Interstitial ordering on the fcc lattice, with a hard core, V₃ and V₄

The infinite fcc lattice consists of the integer points (x, y, z) with x + y + z even, with metric R² = x² + y² + z². Each site has an occupation n = 0 or 1, and H = Σ V nᵢnⱼ, counting each pair once, with couplings labelled by symmetry class. No two particles may form a pair of class 1 or 2. The particles model guest atoms in the octahedral holes of an fcc host, ignoring any lower symmetry of the host.

class | R² | example | pairs per site
1 | 2 | (0,0,0) to (1,1,0) | 6
2 | 4 | (0,0,0) to (2,0,0) | 3
3 | 6 | (0,0,0) to (2,1,1) | 12
4 | 8 | (0,0,0) to (2,2,0) | 6

Bound the least energy per site E₀ at each filling θ from 0 to close packing, for (V₃, V₄) = (8, 7), (5, −3) and (12, 1).

With spatial averages θ = ⟨n⟩ and P = ⟨nᵢnⱼ⟩, the energy per site is E = 12V₃P₃ + 6V₄P₄. An inequality that holds in every state of a small cluster can be averaged over all the cluster's symmetry images. That makes it a linear constraint on these moments in any configuration, periodic or not. Below, a, b, c, … are the values on a cluster's sites, in order, and brackets give the classes of their pairs. Coexisting domains of two structures attain the chord between their points (θ, E). Kanamori's method proves a chord to be E₀ by writing E minus the chord as a sum of nonnegative terms.

For (8, 7), E = 96P₃ + 42P₄. A search of periodic cells suggests these structures, with moments (θ, P₃, P₄):
I: the empty lattice; (0, 0, 0); E = 0
II: particles only where 4x − y + 3z ≡ 0 mod 13 (13-site cell); (1/13, 0, 0); E = 0
III: particles only where 3x − 2y − z ≡ 0 mod 7 (7-site cell); (1/7, 1/28, 0); E = 24/7
IV: particles only where 3x + 5y − z ≡ 0 mod 12 (6-site cell); (1/6, 1/18, 1/36); E = 13/2

Chord I–II is exact, as E = 96P₃ + 42P₄ ≥ 0.
On the 13-site cluster a (1,0,−1), b (0,1,−1), c (2,1,−1), d (1,2,−1), e (0,0,0), f (2,0,0), g (1,1,0), k (0,2,0), l (2,2,0), m (1,0,1), o (0,1,1), p (2,1,1), r (1,2,1) [48 pairs excluded; ak, al, ao, ap, bf, bl, bm, br, ce, ck, cm, cr, de, df, do, dp, ep, er, fo, fr, km, kp, lm, lo in class 3; ar, bp, co, dm, el, fk in 4], the integer N = a+b+c+d+e+f+g+k+l+m+o+p+r has ⟨N⟩ = 13θ and ⟨N²⟩ = 13θ + 48P₃ + 12P₄, so (N−1)(N−2) ≥ 0 gives L₁ = 1 − 13θ + 24P₃ + 6P₄ ≥ 0.
Chord II–III is exact, as E − (52θ − 4) = 4L₁ + 18P₄ ≥ 0.
On the 5-site cluster a (0,0,0), b (2,0,0), c (0,2,0), d (2,2,0), e (1,1,2) [ab, ac, bd, cd excluded; ae, be, ce, de in 3; ad, bc in 4], N = a+b+c+d−e has ⟨N⟩ = 3θ and ⟨N²⟩ = 5θ − 8P₃ + 4P₄, so N(N−1) ≥ 0 gives L₂ = θ − 4P₃ + 2P₄ ≥ 0.
On a (0,0,0), b (2,0,0), c (1,1,0), d (0,2,0), e (2,2,0), f (1,0,1), g (0,1,1), k (2,1,1), l (1,2,1) [ab, ac, ad, af, ag, bc, be, bf, bk, cd, ce, cf, cg, ck, cl, de, dg, dl, ek, el, fg, fk, fl, gk, gl, kl excluded; ak, al, bg, bl, df, dk, ef, eg in 3; ae, bd in 4], N = a+b+c+d+e+f+g+k+l has ⟨N⟩ = 9θ and ⟨N²⟩ = 9θ + 16P₃ + 4P₄, so (N−1)(N−2) ≥ 0 gives L₃ = 1 − 9θ + 8P₃ + 2P₄ ≥ 0.
Chord III–IV is exact, as E − (129θ − 15) = 6L₂ + 15L₃ ≥ 0.
On the regular octahedron a (1,0,−1), b (1,−1,0), c (0,0,0), d (2,0,0), e (1,1,0), f (1,0,1) [all pairs excluded], only one particle fits, so L₄ = 1 − 6θ ≥ 0.
Also 1/6 − θ = (1/6)L₄, so IV is close-packed.

So at chemical potential μ the ground state has θ = 1/13 for 0 < μ < 52 and θ = 1/7 for 52 < μ < 129. A linear program at fixed θ also bounds E₀, starting from the range that the one-site moment leaves each term alone (Fréchet's inequalities). The table gives its bound at the θ of II, III and IV as larger clusters are admitted, and the worst gap there, relative to |E| = 13/2 of IV.

θ | 1/13 | 1/7 | 1/6 | gap
each term alone (Fréchet) | 0 | 0 | 0 | 100%
plus L on ≤ 5 sites | 0 | 0 | 0 | 100%
plus L on ≤ 6 sites | 0 | 0 | 0 | 100%
plus L on ≤ 9 sites | 0 | 24/7 | 13/2 | 0
plus L on ≤ 13 sites | 0 | 24/7 | 13/2 | 0

For (5, −3), E = 60P₃ − 18P₄. The candidates are:
I: θ = 0, E = 0
V: particles only at (0,0,0), with periods (2,2,0), (2,0,2), (0,2,2) (8-site cell); (1/8, 0, 1/8); E = −9/4
IV: θ = 1/6, E = 17/6

On a (0,1,−1), b (0,0,0), c (2,0,0), d (−1,1,0), e (0,2,0), f (−1,0,1), g (1,0,1), k (0,1,1), l (2,1,1), add these lines, whose means follow the arrows:
  a + c + e + l → 4θ
  −(af + ag + bl + ck + ef + eg) − 2(ac + el) → −10P₃
  −2(al + ce) → −4P₄
  cf + fl − (cd + dl) → 0, in a further class 5, with R² = 10
Over 29 allowed states the least sum is 0, so L₅ = 2θ − 5P₃ − 2P₄ ≥ 0.
Chord I–V is exact, as E + 18θ = 9L₅ + 105P₃ ≥ 0.
On a (1,0,−1), b (1,−1,0), c (0,0,0), d (2,0,0), e (1,1,0), f (0,−1,1), g (1,0,1), k (0,1,1) [ab, ac, ad, ae, ag, bc, bd, be, bf, bg, cd, ce, cf, cg, ck, de, dg, eg, ek, fg, fk, gk excluded; af, ak, bk, df, dk, ef in 3], N = a+b+c+d+e+f+g+k has ⟨N⟩ = 8θ and ⟨N²⟩ = 8θ + 12P₃, so (N−1)(N−2) ≥ 0 gives L₆ = 1 − 8θ + 6P₃ ≥ 0.
Chord V–IV is exact, as E − (122θ − 35/2) = 9L₅ + (35/2)L₆ ≥ 0.
So θ = 1/8 for −18 < μ < 122. At θ = 1/6 the linear program's bound, with Fréchet's inequalities always kept, drops from 17/6 to 1/3 without L₅. No other single L matters there.

For (12, 1), E = 144P₃ + 6P₄. The candidates are:
I: θ = 0, E = 0
II: θ = 1/13, E = 0
VI: particles only where 3x + 9y − z ≡ 0 mod 24 (12-site cell); (1/12, 0, 1/72); E = 1/12
V: θ = 1/8, E = 3/4
IV: θ = 1/6, E = 49/6

Chord I–II is exact, as E = 144P₃ + 6P₄ ≥ 0.
Chord II–VI is exact, as E − (13θ − 1) = L₁ + 120P₃ ≥ 0.
On a cluster of 25 sites, optimized weights (not listed), checked on all 1,276 allowed states, give L₇ = 19 − 242θ + 568P₃ + 90P₄ ≥ 0.
Chord VI–V is not proved: E − (16θ − 59/47) = (2/47)L₁ + (3/47)L₇ + (5016/47)P₃ ≥ 0 falls 1/188 short, at moments (4/47, 0, 5/282) for which no structure was found.
On a (1,0,−1), b (0,1,−1), c (2,1,−1), d (1,−1,0), e (0,0,0), f (2,0,0), g (−1,1,0), k (1,1,0), l (3,1,0), m (0,2,0), o (2,2,0), p (0,−1,1), r (2,−1,1), s (1,0,1), t (0,1,1), u (2,1,1), v (1,2,1), w (0,0,2), β (2,0,2), γ (1,1,2), add:
  −(b + c + g + l + m + o) − 3(d + γ) − 4(a + v) − 5(e + f + t + u) − 6(k + s) → −52θ
  4(eu + ft) + 3(at + au + dt + du + ev + eγ + fv + fγ) + ag + al + am + ao + bs + bv + cs + cv + er + fp + gs + gv + ls + lv + ms + os + tβ + uw − (gp + gw + lr + lβ) → 46P₃
  2(av + dγ) + eβ + fw + pu + rt − (bp + cr + mw + oβ) → 4P₄
  2(aγ + dv) − (bw + cβ + mp + or) → 0, in class 5
Over 523 allowed states the least sum is −6, so L₈ = 3 − 26θ + 23P₃ + 2P₄ ≥ 0.
Chord V–IV is exact, as E − (178θ − 43/2) = (25/2)L₆ + 3L₈ ≥ 0.
So θ = 1/13 for 0 < μ < 13. This leaves out the structures next to an unproved chord.

The searches whose results were kept took 1 s, with candidate clusters and inequalities already listed.